Is there a bond in the 5fσ state of NH⁷⁺?

An electron in ℝ³ has H = −½Δ − 7/r_A − 1/r_B in atomic units, with A and B fixed R apart. In ξ = (r_A+r_B)/R and η = (r_B−r_A)/R, the level that becomes 5f in the united atom, 5fσ, has axial angular momentum m = 0, one node in ξ and 3 nodes in η. With its energy E(R), does W = E + 7/R have a well, or dip under its limit at infinite R?

Bounds are rounded outwards (lower ones down, upper ones up), with distances after "good to" rounded up. The percentage and the limit on t come from the printed numbers, and are rounded down.

2sσ, 3pσ, 4dσ and 5fσ never cross, so at large R they end at −49/8 (n = 2 on A), −49/18 (n = 3 on A), −49/32 (n = 4 on A) and −49/50 (n = 5 on A), 5fσ with parabolic numbers n₁ = 1, n₂ = 3. There W ≈ −49/50 + 6/R − 15/(7R²) (uncertified), which repels at long range through the charges 1 and 6 of the fragments.

With E = −2p²/R², 2r_Ar_B(H−E) is the sum of X = −∂(ξ²−1)∂ + p²(ξ²−1) − 8Rξ on ξ > 1 and Y = −∂(1−η²)∂ + p²(1−η²) − 6Rη on |η| < 1. X's second eigenvalue α and Y's fourth β grow with p and cancel at the level, so 5fσ lies above a trial energy exactly when α + β > 0 there. On Laguerre and Legendre series, X and Y are diagonal plus a sum of squares. Dropping the squares beyond a cut gives exact floors under α and β, and zeroing the coefficients beyond it gives ceilings. At R = 48, cuts at N Laguerre and L Legendre terms give:
N | L | W ≥ | W ≤ | above −49/50?
3 | 17 | −2.566 | −0.637 | undecided
3 | 19 | −1.559 | −0.722 | undecided
3 | 21 | −1.030 | −0.786 | undecided
3 | 24 | −0.903 | −0.840 | yes
3 | 27 | −0.862 | −0.854 | yes
3 | 30 | −0.857 | −0.855 | yes

By the virial theorem the product RE falls as R grows, with slope −⟨−½Δ⟩. So a floor under E at R keeps W ≥ −49/50 inwards as far as (RE + 7)/(−49/50). From R = 60:
E(60) ≥ −0.998, so RW ≥ 60×(−0.998) + 7 = −52.88, good to 54.
E(54) ≥ −1, so RW ≥ 54×(−1) + 7 = −47, good to 48.
E(48) ≥ −1.01, so RW ≥ 48×(−1.01) + 7 = −41.48, good to 42.4.
E(42.4) ≥ −1.01, so RW ≥ 42.4×(−1.01) + 7 = −35.824, good to 36.6.
E(36.6) ≥ −1.01, so RW ≥ 36.6×(−1.01) + 7 = −29.966, good to 30.6.
E(30.6) ≥ −1.02, so RW ≥ 30.6×(−1.02) + 7 = −24.212, good to 24.8.
E(24.8) ≥ −1.03, so RW ≥ 24.8×(−1.03) + 7 = −18.544, good to 19.
E(19) ≥ −1.04, so RW ≥ 19×(−1.04) + 7 = −12.76, good to 13.1.
E(13.1) ≥ −1.07, so RW ≥ 13.1×(−1.07) + 7 = −7.017, good to 7.2.
E(7.2) ≥ −1.16, so RW ≥ 7.2×(−1.16) + 7 = −1.352, good to 1.4.
E(1.4) ≥ −1.35, so RW ≥ 1.4×(−1.35) + 7 = 5.11, which isn't negative.
These 11 steps (80 ms) prove W ≥ −49/50 for all R ≤ 60. They exclude neither a well above −49/50 nor one beyond 60. The 6/R alone would allow steps of 6/(49/50) ≈ 6.12; the first is 6, and the shortest but the last 5.6.

At R = 48, E ≤ −1.0017 lies at least 0.0217 under −49/50, which is at least 14.8% of the repulsion 7/48. Multiplying both charges by t and dividing R by t multiplies E by t² and the repulsion by t³, so 5fσ would dip under its limit for t < 0.148.